Weighted clusters for the spin-1 bilinear-biquadratic model on the staggered dimer square lattice, J = (1, 0.4, 0.5), b = −2

Spins 1 sit on the infinite staggered dimer square lattice. Its 2D cell has two sites (A1, A2), and A2(−1,1) is A2 shifted by (−1,1) cells. Each cell's four bonds form three symmetry classes:
class 1, J₁ = 1: A1–A2 (making dimers)
class 2, J₂ = 0.4: A1–A2(−1,1) (making dimers)
class 3, J₃ = 0.5: A1–A2(−1,0), A1–A2(0,1) (making chains)
H = Σ J [Sᵢ·Sⱼ + b (Sᵢ·Sⱼ)²] counts each bond once, with b = −2 and ħ = 1. Bound the ground-state energy per site, e.

Bounds are rounded outwards (lower ones down, upper ones up). Unless stated otherwise, gaps and percentages come from the printed numbers.

Let c₁, c₂, c₃ be the means of ⟨S·S⟩ over each class and q₁, q₂, q₃ those of ⟨(S·S)²⟩ over each class. Then e = 0.5 c₁ + 0.2 c₂ + 0.5 c₃ − q₁ − 0.4 q₂ − q₃. One bond has S·S = −2, −1, 1 at total spin 0, 1, 2, with levels −10, −3, −1 in class 1; −4, −1.2, −0.4 in class 2; −5, −1.5, −0.5 in class 3. Term by term, e ≥ −(1/2) × 10 − (1/2) × 4 − 5 = −12.0000.

Any state bounds e from above. These repeat a unit along the given cell vectors, perhaps with commuting or disjoint gates on top, so that interval arithmetic can evaluate them on the infinite lattice.
optimized unit | repeated by | e ≤
two unentangled spins | (1,0) (0,1) | −6 + 10⁻⁶
two 10-site clusters | (3,−1) (1,3) | −6.9979
two 10-site clusters joined by six 3-site gates | (3,2) (2,−2) | −7.0569

For Anderson's cluster bound, spread one cell's total couplings, 1 for c₁, 0.4 for c₂, 1 for c₃, −2 for q₁, −0.8 for q₂ and −2 for q₃, over the matching terms in a cluster, to make an operator W. Averaged over its symmetry copies, ⟨W⟩ = 2e in the ground state, so e ≥ λ/2 for its lowest eigenvalue λ. The weights can be tuned, and other terms added with weights that cancel over equivalent places, since neither changes that average. These are five of 28 clusters tried with tuned weights, each the best trade-off of bound and simplicity in its size range, except IV, picked as a weaker contrast:
I, A1 with its four neighbours: A1, A2(−1,1), A2, A2(−1,0), A2(0,1)
II, A1 with its four neighbours and one further site: A1, A2(−1,1), A2, A1(−1,1), A2(−1,0), A2(0,1)
III, a class-2 bond with its six neighbours: A1, A2(−1,1), A2, A1(−1,1), A1(−1,0), A1(0,1), A2(−1,0), A2(0,1)
IV, a class-1 bond with its six neighbours: A1, A2, A1(1,−1), A2(−1,1), A1(1,0), A1(0,−1), A2(−1,0), A2(0,1)
V, A1 with its four neighbours and five further sites: A1, A2(−1,1), A2, A1(−1,1), A2(−1,0), A2(0,1), A1(−1,0), A1(0,1), A1(1,0), A1(0,−1)

The table has certified lower bounds on e, with the number of free weights in brackets. The gap is from a row's best bound to the best trial state's energy, relative to 3.8569, that state's depth below the infinite-temperature energy −3.2.
cluster | sites | bonds by class | equal weights | tuned weights | added pair terms | added four-site terms | gap | seconds
I | 5 | 1+1+2 | −7.6465 | none free | −7.6009 (2) | none free | 14% | 0.1
II | 6 | 2+1+2 | −7.9914 | −7.5962 (2) | −7.5899 (6) | none free | 14% | 0.2
III | 8 | 4+1+4 | −7.6638 | −7.5300 (2) | −7.5230 (4) | none free | 12% | 0.6
IV | 8 | 1+4+4 | −7.9777 | −7.5781 (2) | −7.5371 (4) | none free | 12% | 0.8
V | 10 | 4+3+6 | −7.5708 | −7.4080 (10) | −7.3658 (28) | not run | 8.0% | 25
On V, tuned weights close 32% of the gap from −7.5708 and added pair terms 8.2%.

Number the sites of V from 1 to 10. Each row's terms share its weight evenly.
for | terms | equal weight | mean in a ground state of that W | tuned weight
c₁ | 1–3 | 0.25 | −1.306 | 1
c₁ | 2–4 | 0.25 | −1.696 | 0
c₁ | 5–7, 6–8 | 0.5 | −1.642 | 0
c₂ | 1–2 | 2/15 | −0.664 | 0.5
c₂ | 5–10, 6–9 | 4/15 | −0.866 | −0.1
c₃ | 1–5, 1–6 | 1/3 | −0.793 | 0.7
c₃ | 2–7, 2–8 | 1/3 | −0.663 | 0.2
c₃ | 3–9, 3–10 | 1/3 | −1.130 | 0.1
q₁ | 1–3 | −0.5 | 2.758 | −1
q₁ | 2–4 | −0.5 | 3.400 | −0.5
q₁ | 5–7, 6–8 | −1 | 3.312 | −0.5
q₂ | 1–2 | −4/15 | 1.909 | −0.6
q₂ | 5–10, 6–9 | −8/15 | 2.161 | −0.2
q₃ | 1–5, 1–6 | −2/3 | 2.073 | −1
q₃ | 2–7, 2–8 | −2/3 | 1.944 | −0.4
q₃ | 3–9, 3–10 | −2/3 | 2.487 | −0.6
Equal weights let q₁ be 2.758 on 1–3 but 3.400 on the equivalent 2–4. Tuning gives these two terms the weights −1.0 and −0.50, and both means become 3.219 in a mixture of the tuned W's lowest states. For total Sᶻ = 0, 1, 2, 3, 4, W's lowest levels are −14.8176, −14.8176, −14.8176, −14.2219, −13.9390, and no other sector goes below the least of them. With these rounded weights, interval Cholesky factorization proves W ≥ −14.8176, so e ≥ −7.4088. The table's −7.4080 comes from a separate certificate, with the weights tuned to seven decimals.

That optimum still tells apart operators that the lattice makes equivalent. Added terms equalize the sets (a), (b) and (c) in turn, each the best of up to four tried, using ten of the 18 further free weights.
set | added terms | mean just before its turn | weight
(a) | S·S on 1–7, 1–8 | 0.611 | −0.48
(a) | S·S on 1–9, 1–10 | 0.587 | −1.2
(a) | S·S on 2–5, 2–6 | 0.633 | −0.19
(a) | S·S on 3–5, 3–6 | 0.636 | 1.23
(a) | S·S on 4–7, 4–8 | 0.661 | 0.64
(b) | S·S on 5–6 | 0.581 | −0.09
(b) | S·S on 7–8 | 0.597 | −0.02
(b) | S·S on 9–10 | 0.927 | 0.11
(c) | (S·S)² on 1–7, 1–8 | 1.203 | −0.21
(c) | (S·S)² on 1–9, 1–10 | 1.180 | −0.74
(c) | (S·S)² on 2–5, 2–6 | 1.206 | −0.11
(c) | (S·S)² on 3–5, 3–6 | 1.214 | 0.71
(c) | (S·S)² on 4–7, 4–8 | 1.218 | 0.35
The 16 earlier weights are now 0.93, 0.33, −0.26, 0.39, 0.01, 0.74, 0.35, −0.09, −1.05, −0.4, −0.55, −0.76, −0.04, −1.32, −0.52, −0.16. With this rounding, W ≥ −14.7445, so e ≥ −7.3723, a gain of 0.0365. With unrounded weights, the three steps bring 34%, 43% and 23% of the gain. The table's −7.3658 comes from a separate certificate, with all 28 free weights tuned to seven decimals.

The best lower bound is the table's entry for V with added pair terms, whose certificate isn't printed. So −7.3658 ≤ e ≤ −7.0569, which is 1.0569 to 1.3658 below the unentangled state's −6. Diagonalizing 12 sites with periods (2,2) (1,−2) gives an uncertified −7.3817, which the lower bound rules out for the infinite lattice.
uncertified mean | optimum of cluster V | best trial state | difference × coefficient in e
c₁ | −1.6108 | −1.6591 | −0.0242
c₂ | −0.7480 | −0.5499 | 0.0396
c₃ | −0.7506 | −0.6278 | 0.0614
q₁ | 3.2327 | 3.2726 | −0.0399
q₂ | 1.9914 | 1.7322 | 0.1037
q₃ | 2.0061 | 1.8380 | 0.1681
The last column adds up to 0.3087, which differs from cluster V's gap of 0.3089 owing to rounding.

Retuning cluster III, without added terms, at other values of b gives these bounds, beside some of its uncertified means:
b | e ≥ | q₁ | q₂ | q₃
−3.5 | −12.1722 | 3.33 | 1.97 | 2.09
−3 | −10.6208 | 3.31 | 1.98 | 2.10
−2.5 | −9.0728 | 3.28 | 1.99 | 2.11
−1.5 | −5.9954 | 3.17 | 2.02 | 2.13
−1 | −4.4747 | 3.07 | 2.04 | 2.16
0 | −1.5323 | 2.62 | 2.09 | 2.18
Used as a trial state at another b, the original ground state has energy e + (0.5 q₁ + 0.2 q₂ + 0.5 q₃)(b + 2), which can't be below that row's bound. Since e ≤ −7.0569, b = 0 gives 0.5 q₁ + 0.2 q₂ + 0.5 q₃ ≥ (−1.5323 + 7.0569)/2 ≥ 2.762 and b = −3.5 gives 0.5 q₁ + 0.2 q₂ + 0.5 q₃ ≤ (−12.1722 + 7.0569)/(−1.5) ≤ 3.411.